Ground-state bootstrap of coupled anharmonic modes

On the whole of ℝ², with ħ = 1, H = ½(p_x² + p_y²) + V and
  V = −2x² + x⁴ + 0.5y² + 0.1y⁴ + 0.5xy − y.
Bound the ground energy E₀ on both sides.

Bounds, including derived ones, are rounded outwards (lower ones down, upper ones up). Widths, growth factors and percentages come from the printed numbers, and keep two significant digits.

The partial derivatives of V are
  V_x = 4x³ − 4x + 0.5y
  V_y = 0.4y³ + 0.5x + y − 1
Stationarity, ⟨[H, O]⟩ = 0, gives
  O = xp_x: ⟨p_x²⟩ = 4⟨x⁴⟩ − 4⟨x²⟩ + 0.5⟨xy⟩
  O = yp_y: ⟨p_y²⟩ = 0.4⟨y⁴⟩ + 0.5⟨xy⟩ + ⟨y²⟩ − ⟨y⟩
  O = p_x: 4⟨x³⟩ − 4⟨x⟩ + 0.5⟨y⟩ = 0
  O = p_y: 0.4⟨y³⟩ + 0.5⟨x⟩ + ⟨y⟩ − 1 = 0
So E₀ = ⟨ε⟩, with ε = 3x⁴ + 0.3y⁴ − 4x² + xy + y² − 1.5y.

Every state has ⟨O†O⟩ ≥ 0, and the ground state also has ⟨O†[H, O]⟩ ≥ 0, as O cannot lower its energy. For O = ∂_x + W, with a polynomial W, these are ⟨P⟩ ≥ 0 and ⟨N⟩ ≥ 0, where
  P = xV_x + W² − W_x, N = ½V_xx − 2WV_x + 0.5|∇W|², and likewise in the other variables.

From below:
  O = ∂_x + 0.2 + 0.5x + 0.4y − 0.3x² − 0.1y²: P₁ = 4.09x⁴ + 0.06x²y² + 0.01y⁴ − 0.3x³ − 0.24x²y − 0.1xy² − 0.08y³ − 3.87x² + 0.9xy + 0.12y² + 0.8x + 0.16y − 0.46
  O = ∂_y − 0.8 + 0.3x + y + 0.1x² + 0.2y²: P₂ = 0.01x⁴ + 0.04x²y² + 0.44y⁴ + 0.06x³ + 0.2x²y + 0.12xy² + 0.4y³ − 0.07x² + 1.1xy + 1.68y² − 0.48x − 3y − 0.36
  ε − 0.5P₁ − 0.5P₂ = 0.95x⁴ − 0.05x²y² + 0.075y⁴ + 0.12x³ + 0.02x²y − 0.01xy² − 0.16y³ − 2.03x² + 0.1y² − 0.16x − 0.08y + 0.41
This equals −0.9 + vᵀGv, where the positive pivots of G's Gaussian elimination show that it is a sum of squares:
  v = (y², x², y, x, 1), G = [0.075, −0.025, −0.08, −0.005, −0.021; −0.025, 0.95, 0.01, 0.06, −1.03; −0.08, 0.01, 0.142, 0, −0.04; −0.005, 0.06, 0, 0.03, −0.08; −0.021, −1.03, −0.04, −0.08, 1.31], pivots ≈ 0.075, 0.94, 0.056, 0.026, 0.025
Hence E₀ ≥ −0.9.

From above:
  O = ∂_x + 2.5x: N₃ = −20x⁴ + 26x² − 2.5xy + 1.125
  O = ∂_y + 1.3y: N₄ = −1.04y⁴ − 1.3xy − 2y² + 2.6y + 1.345
  −ε − 0.15N₃ − 0.44N₄ − 0.27V_y = 0.1576y⁴ − 0.108y³ + 0.1x² − 0.053xy − 0.12y² − 0.135x + 0.086y − 0.49055
This equals −0.6 + vᵀGv:
  v = (y², y, x, 1), G = [0.1576, −0.054, 0, −0.075; −0.054, 0.03, −0.0265, 0.043; 0, −0.0265, 0.1, −0.0675; −0.075, 0.043, −0.0675, 0.10945], pivots ≈ 0.16, 0.011, 0.039, 0.028
Hence E₀ ≤ 0.6.

Give weight 1 to x and y and weight 2 to each momentum. Both conditions, for all O up to a total weight, and stationarity, for products of two such O, form a semidefinite program in the moments. Its least and greatest ⟨H⟩ bound E₀, and its duals are checked exactly. The width between the bounds is relative to the zero-point energy, E₀ − min V ≈ 1.92.

constraints | free moments | lower | upper | width | seconds
⟨V⟩ with position moments only | 14 | −1.9185 | none | — | 0.01
weight 2, without ⟨O†[H, O]⟩ ≥ 0 | 11 | −0.74 | none | — | 0.02
weight 2 (8 operators) | 17 | −0.74 | 0.49 | 0.64 | 0.02
weight 3 (16 operators) | 35 | −0.045 | 0.34 | 0.20 | 0.06
weight 4 (30 operators) | 52 | 0.00272 | 0.051 | 0.025 | 0.3
weight 5 (50 operators) | 85 | 0.0033686 | 0.003417 | 2.5×10⁻⁵ | 2
weight 6 (80 operators) | 115 | 0.00337398 | 0.00337411 | 6.8×10⁻⁸ | 11

Trial states give E₀ ≤ 0.021 (Hartree product) and E₀ ≤ 0.00337405 (44 oscillator states a variable). The bootstrap's upper bound passes the first at weight 5.

With constraints left out at weight 5, each bound's distance from the opposite end of the best interval, [0.00337398, 0.00337405], grows by the factor in brackets:

restriction | lower | upper
⟨O†O⟩ only without momenta | 0.00302 (×65) | 0.0118 (×200)
⟨O†[H, O]⟩ ≥ 0 only to weight 4, stationarity kept | 0.00272 (×120) | 0.051 (×1100)
⟨O†O⟩ only to weight 4 | 0.003347 (×5.0) | 0.0074 (×94)
no O of weight 5 acts on x | 0.00280 (×110) | 0.044 (×940)
no O of weight 5 acts on y | 0.003358 (×2.9) | 0.0051 (×40)

The same constraints bound other means. The further columns are uncertified.

mean of | certified at weight 5 | a loose optimum at weight 2, without ⟨O†[H, O]⟩ ≥ 0 | Hartree product state
x | [−0.43444, −0.43423] | −0.033 | −0.46
y | [0.74058, 0.74065] | 0.60 | 0.75
x² | [0.66918, 0.66927] | 1.09 | 0.67
y² | [0.91902, 0.91910] | 0.82 | 0.92
xy | [−0.39641, −0.39626] | −0.27 | −0.35
x⁴ | [0.90769, 0.90784] | 1.19 | 0.90
p_x² | [0.75590, 0.75610] | 0.26 | 0.77

The variance of x is at least 0.48, so the dipole sum rule makes its polarizability at least 4 × 0.48² ≥ 0.921. A Gaussian with variances 0.26 and 0.34, centred at (−0.61, 0.79), gives E₀ ≤ 0.158, above the best upper bound by 8.1% of the zero-point energy. The harmonic approximation min V + ½Σω, with min V ≈ −1.918 and ω ≈ 1.52, 3.09, gives 0.387, which is provably too high.